Frustrating spins 1/2 on a centred wheel with 7 spokes

All 8 sites have spin s = 1/2. H = Σ J Sᵢ·Sⱼ over 14 bonds:
J = 4 on 1–2, 3–4
J = 3 on 1–8, 4–8, 5–8, 6–8, 7–8
J = x on 1–7, 2–3, 2–8, 3–8, 4–5, 5–6, 6–7
As x rises from 0, bound the first point x* at which the ground state's total spin changes.

Bounds are rounded outwards (lower ones down, upper ones up), and the intercepts and slopes of the states' lines are rounded up. Percentages come from the printed bounds.

Write H = A + xB. For x ≤ 0, Lieb–Mattis applies to the sublattices {1,4,5,6,7} and {2,3,8}, of spins 5×1/2 = 5/2 and 3×1/2 = 3/2, so S = 1. Let E be the lowest energy with S = 1, and F that of the other 4 sectors. Certified diagonalization (<0.1 s) gives, at x = 0:
S | multiplets | energy ≥ | slope ⟨B⟩ ≤
0 | 14 | −8.819 | −0.432
1 | 28 | −10.232 | 1.031
2 | 20 | −7.208 | 1.291
3 | 7 | −3.490 | 1.089
4 | 1 | 5.749 | 1.751

Split B into solvable pieces, with S(…) summing spins:
  0.5 S(2,3,8)² ≥ 0.5×(1/2)×(3/2) = 0.375
  S₅·S(4,6) ≥ −(1/2)×(1 + 1) = −1; likewise S₇·S(1,6)
Subtract the squares' s(s+1) terms, 1.5×0.75 = 1.125. So B ≥ 0.375 − 2×1 − 1.125 = −2.75. By Weyl, F ≥ −8.819 − 2.75x while E's state at x = 0 gives E ≤ −10.231 + 1.031x, so x* ≥ 1.412/3.781 ≥ 0.373.

E and F are concave, so they lie above their chords and below their states' lines ⟨A⟩ + x⟨B⟩. The spin holds while one of E's lines is under F's chords, and has changed once one of F's lines is under E's chords. A coarse scan first finds the spin changed at x = 1.5, so start there.
x = 1.5: E ≥ −9.234 with line −9.514 + 0.188x, and F ≥ −9.911 (S = 0) with line −8.295 − 1.076x.
  −10.231 + 1.031x minus F's chord is −1.412 at 0 and 1.2265 at 1.5, so x* ≥ 1.5×1.412/2.6385 ≥ 0.80.
  −8.295 − 1.076x minus E's chord is 1.937 at 0 and −0.675 at 1.5, so x* ≤ 1.5×1.937/2.612 ≤ 1.12.
x = 1: E ≥ −9.421 with line −9.966 + 0.546x, and F ≥ −9.437 (S = 0) with line −8.61 − 0.825x.
  −9.966 + 0.546x minus F's chord is −1.147 at 0 and 0.017 at 1, so x* ≥ 1×1.147/1.164 ≥ 0.9853.
  −8.61 − 0.825x minus E's chord is 1.622 at 0 and −0.014 at 1, so x* ≤ 1×1.622/1.636 ≤ 0.9915.
x = 0.99: E ≥ −9.426 with line −9.9725 + 0.5522x, and F ≥ −9.4279 (S = 0) with line −8.6152 − 0.8208x.
  −9.9725 + 0.5522x minus F's chord is −1.1535 at 0 and 0.002078 at 0.99, so x* ≥ 0.99×1.1535/1.155578 ≥ 0.9882.
  −8.6152 − 0.8208x minus E's chord is 1.6168 at 0 and −0.001792 at 0.99, so x* ≤ 0.99×1.6168/1.618592 ≤ 0.9890.

So 0.9882 ≤ x* ≤ 0.9890. The width is 0.081% of the lower end, and Weyl's bound reached 38% of that end. To first order in x, S = 0 would cross at (−8.819 + 10.232)/(1.031 + 0.432) ≈ 0.966. Classical spins start to cant near 0.497. Further diagonalization finds a ground state with S = 0 at x = 0.991, 1.5, 3, 4.5, 6, 9, 15 and 30.